Three-index conditions on a few orbitals: the phenoxyl radical (C₆H₅O) with C3–H2 at 2.2 Å, (7e, 7o)

The model geometry is planar C2v, with these bond lengths in Å: C1–O 1.24; C1–C2, C1–C6 1.45; C2–C3, C5–C6 1.37; C3–C4, C4–C5 1.40; C2–H1, C6–H5 1.08; C3–H2, C5–H4 1.08; C4–H3 1.08. Angles: C6–C1–C2 116°, C3–C2–C1 121°, H1–C2–C1 117°, H2–C3–C2 120°. From there C3–H2 is set to 2.2 Å, the pieces moving rigidly. H is the Coulomb Hamiltonian of 7 electrons in the 7 natural orbitals of a ²A″ CASSCF/6-31G solution, with 21 inner orbitals (19 a′, 2 a″) kept full. This finite model is defined by its integrals in double precision, and its lower bounds say nothing about the continuum.

Orbitals (Cs labels; main atomic weights):
1 (a′): σ(C3–C4); C4 2p 39%, C3 2p 32%
2 (a″): π(C2–C3, C3–C4); C3 2p 50%, C2 2p 24%
3 (a′): σ(C3–H2); H2 1s 50%, C3 2p 38%
4 (a″): nonbonding π; C2 2p 36%, C4 2p 34%
5 (a′): σ*(C3–H2); H2 1s 49%, C3 2p 36%
6 (a″): π*(C2–C3, C3–C4); C3 2p 49%, C4 2p 24%
7 (a′): σ*(C3–C4); C3 2p 30%, C4 2p 28%, C4 2s 21%

The determinant Φ with occupations |2221000⟩ and unpaired spins up lies at −304.6068 hartree. E is H's lowest doublet eigenvalue, in millihartree (mEh) from there, and −E will be called the correlation energy. On which orbitals must T1 and T2′ be imposed to mend the DQG lower bound?

Energy bounds are rounded outwards (lower ones down, upper ones up). The gaps and percentages that follow come from the printed numbers.

⟨H⟩ is linear in the one- and two-electron density matrices (the moments), so its minimum under conditions that every state obeys is a lower bound, here certified in interval arithmetic. The minimizing moments are called the optimum. With annihilators a, occupations n = a†a and their total N, ⟨B†B⟩ ≥ 0 for any linear combination B of monomials aa (D), a†a† (Q) or a†a (G). For aaa (T1) or a†aa (T2), the three-electron terms cancel in ⟨B†B + BB†⟩ ≥ 0. T2′ is ⟨B†B + CC†⟩ ≥ 0, where C is of type a†aa and B adds single annihilators to it. With S_z = S = 1/2, the sum rules are ⟨X(N↑ − 4)⟩ = ⟨X(N↓ − 3)⟩ = ⟨XS₊⟩ = 0 for X = 1 or a†a.

Full CI (392 ²A″ functions) gives a state Ψ with the leading weights |2221000⟩ 0.784, |2201200⟩ 0.137, |2121010⟩ 0.031, |2021020⟩ 0.014, |2111110⟩ 0.0078, |2101210⟩ 0.0056 and occupations 1.981, 1.914, 1.692, 1.000, 0.309, 0.086, 0.019. Ψ proves E ≤ −140.100 and is numerically exact, so a lower bound's gap to that is its own slack. DQG gives E ≥ −150.30 in 0.5 s, a gap of 10.20 mEh, or 7.3% of the correlation energy.

Restricted to k orbitals, T1 and T2′ are matrices with one row for each operator, or C(2k,3) + 2k C(2k,2) + 2k rows. The DQG optimum, with (uncertified) occupations 1.976, 1.901, 1.682, 1.001, 0.324, 0.094, 0.023, violates them by over 10⁻⁵ on 9 of the 21 pairs, 32 of the 35 triples and 35 of the 35 quadruples of orbitals. An eigenvalue is the least value of a condition's mean square over B with coefficients of norm 1. Each line below adds the conditions on one of the most violated sets to DQG, or on all sets of a size at once, as separate matrices.
orbitals | rows | lowest eigenvalue | E ≥ | DQG gap closed
{3,4} | 32 | −0.0058 | −150.27 | 0.3%
{4,5} | 32 | −0.0058 | −150.27 | 0.3%
{3,4,5} | 116 | −0.0060 | −150.21 | 0.9%
{4,5,6} | 116 | −0.0059 | −150.27 | 0.3%
{2,4,5} | 116 | −0.0059 | −150.26 | 0.4%
{2,3,5,6} | 288 | −0.015 | −148.99 | 13%
{2,3,4,6} | 288 | −0.0088 | −149.96 | 3.3%
{1,3,4,5} | 288 | −0.0080 | −149.99 | 3.0%
{1,2,4,6} | 288 | −0.0078 | −149.81 | 4.8%
all pairs | 672 | – | −150.22 | 0.8%
all triples | 4060 | – | −149.38 | 9.0%

Now grow the best of those quadruples, 2 [π(C2–C3, C3–C4)], 3 [σ(C3–H2)], 5 [σ*(C3–H2)] and 6 [π*(C2–C3, C3–C4)], by adding each time the orbital that exposes the lowest eigenvalue. The DQG optimum violates T1 on the set. Take B₁ = a₆↓a₃↓a₃↑ and B₂ = a₅↓a₃↑a₂↓ (braces are anticommutators).
rounded mean of | Ψ | DQG
{B₁†, B₁} = n₃↑n₃↓n₆↓ + (1−n₃↑)(1−n₃↓)(1−n₆↓) = 1 − n₃↑ − n₃↓ − n₆↓ + n₃↑n₃↓ + n₃↑n₆↓ + n₃↓n₆↓ | 0.1654 | 0.1663
{B₂†, B₂} = n₂↓n₃↑n₅↓ + (1−n₂↓)(1−n₃↑)(1−n₅↓) | 0.0050 | 0.0035
{B₁†, B₂} = −[n₃↑ + (1−n₃↑)]a†₃↓a†₆↓a₅↓a₂↓ = −a†₃↓a†₆↓a₅↓a₂↓ | −0.0233 | −0.0325
In the last column the cross term's size exceeds the Cauchy–Schwarz limit √(0.1663×0.0035) = 0.0241. For B = B₁ + 4B₂, ⟨B†B + BB†⟩ = 0.1663 + 16×0.0035 − 8×0.0325 = −0.0377, against 0.0590 in Ψ.
The DQG optimum violates T2′ on the set. Take B₁ = a†₆↓a₅↓a₅↑ and B₂ = a†₂↓a₅↑a₃↓.
rounded mean of | Ψ | DQG
{B₁†, B₁} = n₅↑n₅↓(1−n₆↓) + (1−n₅↑)(1−n₅↓)n₆↓ = n₆↓ + n₅↑n₅↓ − n₅↑n₆↓ − n₅↓n₆↓ | 0.165 | 0.165
{B₂†, B₂} = (1−n₂↓)n₃↓n₅↑ + n₂↓(1−n₃↓)(1−n₅↑) | 0.005 | 0.003
{B₁†, B₂} = −[n₅↑ + (1−n₅↑)]a†₂↓a†₅↓a₆↓a₃↓ = −a†₂↓a†₅↓a₆↓a₃↓ | −0.023 | −0.033
In the last column the cross term's size exceeds the Cauchy–Schwarz limit √(0.165×0.003) = 0.022. For B = B₁ + 4B₂, ⟨B†B + BB†⟩ = 0.165 + 16×0.003 − 8×0.033 = −0.051, against 0.061 in Ψ. With 288 rows on {2,3,5,6} (0.6 s), E ≥ −148.99: 13% of the DQG gap is closed.

Adding orbital 1, 4 or 7 would expose an eigenvalue of −0.0052, −0.011 or −0.0038, so 4 [nonbonding π] is next. The previous optimum violates T1 on the enlarged set. For B = a₄↓a₄↑a₃↓, {B†, B} = n₃↓n₄↑n₄↓ + (1−n₃↓)(1−n₄↑)(1−n₄↓) = 1 − n₃↓ − n₄↑ − n₄↓ + n₃↓n₄↑ + n₃↓n₄↓ + n₄↑n₄↓ has the mean 0.001 in Ψ, but −0.002 in that optimum.
The previous optimum violates T2′ on the enlarged set. Take B₁ = a†₄↑a₆↓a₄↓, B₂ = a†₅↑a₆↓a₃↓ and B₃ = a†₆↑a₆↓a₂↓.
rounded mean of | Ψ | optimum
{B₁†, B₁} = (1−n₄↑)n₄↓n₆↓ + n₄↑(1−n₄↓)(1−n₆↓) = n₄↑ − n₄↑n₄↓ − n₄↑n₆↓ + n₄↓n₆↓ | 0.9412 | 0.9382
{B₂†, B₂} = n₃↓(1−n₅↑)n₆↓ + (1−n₃↓)n₅↑(1−n₆↓) | 0.1676 | 0.1743
{B₃†, B₃} = n₂↓(1−n₆↑)n₆↓ + (1−n₂↓)n₆↑(1−n₆↓) | 0.0300 | 0.0286
{B₁†, B₂} = −[n₆↓ + (1−n₆↓)]a†₄↓a†₅↑a₄↑a₃↓ = −a†₄↓a†₅↑a₄↑a₃↓ | −0.0475 | −0.0348
{B₁†, B₃} = −[n₆↓ + (1−n₆↓)]a†₄↓a†₆↑a₄↑a₂↓ = −a†₄↓a†₆↑a₄↑a₂↓ | 0.1512 | 0.1585
{B₂†, B₃} = −[n₆↓ + (1−n₆↓)]a†₃↓a†₆↑a₅↑a₂↓ = −a†₃↓a†₆↑a₅↑a₂↓ | −0.0309 | −0.0329
For B = B₁ − B₂ − 6B₃, the last column gives ⟨B†B + BB†⟩ = 0.9382 + 0.1743 + 36×0.0286 + 2×0.0348 − 12×0.1585 − 12×0.0329 = −0.0851, against 0.0986 in Ψ. With 580 rows on {2,3,4,5,6} (0.9 s), E ≥ −147.88: 24% of the DQG gap is closed.

Adding orbital 1 or 7 would expose an eigenvalue of −0.0079 or −0.0070, so 1 [σ(C3–C4)] is next. The previous optimum violates T1 on the enlarged set. Take B₁ = a₄↓a₄↑a₃↑ and B₂ = a₄↓a₄↑a₁↑.
rounded mean of | Ψ | optimum
{B₁†, B₁} = n₃↑n₄↑n₄↓ + (1−n₃↑)(1−n₄↑)(1−n₄↓) = 1 − n₃↑ − n₄↑ − n₄↓ + n₃↑n₄↑ + n₃↑n₄↓ + n₄↑n₄↓ | 0.0009 | 0.0019
{B₂†, B₂} = n₁↑n₄↑n₄↓ + (1−n₁↑)(1−n₄↑)(1−n₄↓) | 0.0009 | 0.0017
{B₁†, B₂} = [n₄↑n₄↓ − (1−n₄↑)(1−n₄↓)]a†₃↑a₁↑ = −(1 − n₄↑ − n₄↓)a†₃↑a₁↑ | −0.0001 | −0.0027
In the last column the cross term's size exceeds the Cauchy–Schwarz limit √(0.0019×0.0017) = 0.0018. For B = B₁ + B₂, ⟨B†B + BB†⟩ = 0.0019 + 0.0017 − 2×0.0027 = −0.0018, against 0.0016 in Ψ.
The previous optimum violates T2′ on the enlarged set. Take B₁ = a†₂↓a₄↓a₄↑ and B₂ = a†₁↓a₄↓a₁↑.
rounded mean of | Ψ | optimum
{B₁†, B₁} = (1−n₂↓)n₄↑n₄↓ + n₂↓(1−n₄↑)(1−n₄↓) = n₂↓ − n₂↓n₄↑ − n₂↓n₄↓ + n₄↑n₄↓ | 0.0019 | 0.0033
{B₂†, B₂} = n₁↑(1−n₁↓)n₄↓ + (1−n₁↑)n₁↓(1−n₄↓) | 0.0048 | 0.0015
{B₁†, B₂} = [n₄↓ + (1−n₄↓)]a†₁↓a†₄↑a₂↓a₁↑ = a†₁↓a†₄↑a₂↓a₁↑ | −0.0012 | −0.0028
In the last column the cross term's size exceeds the Cauchy–Schwarz limit √(0.0033×0.0015) = 0.0022. For B = B₁ + B₂, ⟨B†B + BB†⟩ = 0.0033 + 0.0015 − 2×0.0028 = −0.0008, against 0.0043 in Ψ. With 1,024 rows on {1,2,3,4,5,6} (2.2 s), E ≥ −145.83: 44% of the DQG gap is closed.

Orbital 7 [σ*(C3–C4)] comes last. With 1,652 rows on {1,2,3,4,5,6,7} (6.5 s), E ≥ −140.522: 96% of the DQG gap is closed, and 0.422 mEh (0.30% of the correlation energy) is left.

Leaving one orbital out loses part of the full gain, from DQG to T1 and T2′ on all orbitals:
orbital | occupation in Ψ | E ≥ | share of the full gain lost
1 [σ(C3–C4)] | 1.981 | −146.05 | 57%
2 [π(C2–C3, C3–C4)] | 1.914 | −146.99 | 66%
3 [σ(C3–H2)] | 1.692 | −146.43 | 60%
4 [nonbonding π] | 1.000 | −143.78 | 33%
5 [σ*(C3–H2)] | 0.309 | −146.06 | 57%
6 [π*(C2–C3, C3–C4)] | 0.086 | −146.92 | 65%
7 [σ*(C3–C4)] | 0.019 | −145.83 | 54%